Particular solutions in a convex pentagon

The vertices are A(0, 0), B(1, 0), C(4, 2), D(1, 2) and E(0, 1), anticlockwise. Enclose the lowest eigenvalues of the continuum −∇² with hard walls.

Bounds are rounded outwards (lower ones down, upper ones up), and the relative error ε is rounded up.

In polar coordinates about a corner, with θ = 0 on the next side and continuous across the polygon, write [ν] = J_ν(2.38r) sin νθ. If ν is a multiple of 180°/angle, this vanishes on both adjacent sides. The sum u of the terms below solves −∇²u = 2.38²u exactly, and is fitted to be small on the walls. Every fit starts from an accurate finite-element estimate of the level.

corner | angle | terms | r, θ at (1.4, 1.2) | value there
A | 90° | −2.33[2] + 0.41[4] | 1.844, 40.6° | −0.54268
B | 146.31° | 1.1[1.230] + 0.64[2.461] − 1.92[3.691] + 0.96[4.921] | 1.265, 37.9° | 0.37624
C | 33.69° | −0.4[5.343] | 2.720, 17.1° | −0.14400
D | 135° | 1.69[4/3] − 0.13[8/3] + 0.94[4] − 0.77[16/3] | 0.8944, 71.6° | 0.87164
E | 135° | 1.15[4/3] − 0.71[8/3] − 1.3[4] − 1.91[16/3] | 1.414, 98.1° | 0.44215

side | u at its midpoint, corner by corner | proved bound on its size along the side
AB | 0.0139 − 0.0125 − 0.0049 = −0.0035 | 0.0062
BC | 0.6033 + 0.2639 − 0.8620 = 0.0052 | 0.0074
CD | 0.4655 − 0.4110 − 0.0566 = −0.0021 | 0.015
DE | −0.6789 + 0.7313 − 0.0489 = 0.0035 | 0.0058
EA | −0.1788 + 0.0755 + 0.1000 = −0.0033 | 0.0064

On the disc of radius 0.75 about (1.4, 1.2), the angular mean of u is 1.00335 J₀(2.38r), whose square integrates to 1.00335²π×0.75²(J₀² + J₁²), with J₀ = 0.34871 and J₁ = 0.58122 at the rim. So ‖u‖ ≥ 0.904. Then ε = (wall maximum)√area/‖u‖ ≤ 0.015√4.5/0.904 ≤ 0.036, and Moler–Payne puts a level between 2.38²/(1 ± ε), in [5.46, 5.88]. It is λ₁, since finite elements prove λ₂ ≥ 9.93. Longer sums, with the wavenumber refitted, give:

terms | relative error ε | lower | upper | time
16 | 0.022 | 5.56 | 5.82 | 0.1 s
24 | 0.0012 | 5.684 | 5.699 | 0.2 s
32 | 3.4×10⁻⁵ | 5.69149 | 5.69189 | 0.2 s
40 | 1.6×10⁻⁶ | 5.691679 | 5.691698 | 0.3 s
48 | 2.9×10⁻⁷ | 5.6916872 | 5.6916906 | 0.4 s

With one corner left out and all 32 terms placed at the others, ε is 0.031 without D (ν = 4/3), 0.027 without B (ν = 1.230), 0.024 without E (ν = 4/3), 0.00019 without A (ν = 2) and 0.00011 without C (ν = 5.343).

Higher levels are enclosed in the same way, and numbered by finite-element bounds on their neighbours.

level | the one before ≤ | the next ≥ | ε, 48 terms | enclosure
2 | 5.70 | 14.8 | 7.2×10⁻⁷ | 10.024791 to 10.024806
3 | 10.1 | 18.4 | 3.3×10⁻⁶ | 15.024293 to 15.024393
4 | 15.1 | 21.0 | 2.1×10⁻⁵ | 18.72963 to 18.73043